26 particles with the Gaussian core exp(−4r²) in a periodic 3D cell

26 identical classical particles lie in a periodic cell of volume 26, which is a cube. They and their images interact by v(r) = exp(−4r²). Enclose e₀, the least value of the energy per particle e.

Bounds are rounded outwards (lower ones down, upper ones up). Gaps come from the printed bounds.

The edges are 2.962, 2.962, 2.962, and the wave exp(2πik·x) with indices (n₁ n₂ n₃) has k² = q/8.776, where q = n₁² + n₂² + n₃². Take Ewald's split v = s + w with s = v and w = 0, as this Gaussian is narrow, and let a hat denote the Fourier transform. Then e = b + ½ Σ s(r) + ½ Σ m ŵ(k). The first sum is over a particle's partners and images, averaged over particles, and the second over k ≠ 0, with m = |Σ exp(2πik·x)|²/676. The constant is b = [ŵ(0) − w(0)]/2 = 0. Both sums are nonnegative, so e₀ ≥ 0.

A Bravais lattice fits if its reciprocal basis has integer indices with determinant ±26. The best found are:
basis | q | first three r (partners) | ½ Σ s | e, at most
(1 0 3) (3 −1 0) (0 3 1) | 10, 10, 10 | 1.087 (6), 1.162 (6), 1.591 (6) | 0.0403 | 0.0403
(2 −1 −2) (1 0 3) (1 3 1) | 9, 10, 11 | 0.98 (2), 1.081 (2), 1.105 (2) | 0.0457 | 0.0457
(0 2 −2) (2 1 2) (3 −2 0) | 8, 9, 13 | 0.94 (2), 1.069 (2), 1.145 (2) | 0.05261 | 0.0527
(2 −1 −2) (1 2 −2) (2 2 2) | 9, 9, 12 | 0.919 (2), 1.162 (6), 1.232 (4) | 0.0527 | 0.0527
None of 304 numerical descents beats the first.

Following Delsarte and Yudin, move a function g(x) = Σ g_k cos(2πk·x)/26 from the first sum to the second. Both stay nonnegative if g lies below s summed over images and g_k ≥ −ŵ(k), and the bound rises by [g₀ − g(0)]/2. Linear programs find g, and Taylor bounds on boxes prove the inequality. Gaps are relative to the 0.0403 between b and the upper bound. The relaxed (dual) optimum can give an unused wave an impossible m ≤ −0.002, and the first with k² < 5.5 is named.
q up to | waves | lower bound | gap | violated | seconds
3 | 26 | 0.0084 | 79% | m(2 0 0) = −0.70 | 0.1
6 | 80 | 0.0348 | 14% | m(2 2 0) = −0.15 | 0.4
10 | 146 | 0.0364 | 9.7% | m(4 0 0) = −0.24 | 0.6
21 | 436 | 0.0372 | 7.7% | m(3 3 2) = −0.089 | 0.96
32 | 750 | 0.0380 | 5.7% | m(5 2 2) = −0.0069 | 1.4
42 | 1188 | 0.0381 | 5.5% | – | 2.1
So 0.0381 ≤ e₀ ≤ 0.0403.

Some waves of the best certificate, with m averaged over those related by symmetry (uncertified; 0 means zero within the solvers' tolerance):
indices | number | q | k | g_k | m, relaxed | m, trial
(1 0 0) | 6 | 1 | 0.338 | 0.174 | 0 | 0
(1 1 0) | 12 | 2 | 0.477 | 0.115 | 0 | 0
(1 1 1) | 8 | 3 | 0.585 | 0.0734 | 0 | 0
(2 0 0) | 6 | 4 | 0.675 | 0.0437 | 0 | 0
(2 1 0) | 24 | 5 | 0.755 | 0.0254 | 0 | 0
(2 1 1) | 24 | 6 | 0.827 | 0.0139 | 0 | 0
(2 2 0) | 12 | 8 | 0.955 | 0.0016 | 0 | 0
(2 2 1) | 24 | 9 | 1.013 | 0 | 0.014 | 0
(3 0 0) | 6 | 9 | 1.013 | 0 | 0.021 | 0
(3 1 0) | 24 | 10 | 1.067 | 0 | 0.053 | 0.25
(3 1 1) | 24 | 11 | 1.120 | 0 | 0.22 | 0
(2 2 2) | 8 | 12 | 1.169 | 0 | 0.38 | 0.25
(3 2 0) | 24 | 13 | 1.217 | 0 | 0.11 | 0
(3 2 1) | 48 | 14 | 1.263 | 0 | 0.010 | 0.13
(5 4 1) | 48 | 42 | 2.188 | 3.4×10⁻⁵ | 0 | 0.13
Over all waves, and from unrounded values, the trial's ½ Σ (ŵ + g_k) m is 5% of the gap, with 5% from (5 4 1), and its pairs' s − g is the rest.

The infinite fcc crystal has e = 0.0390. That lies within the enclosure, so no frustration is proved.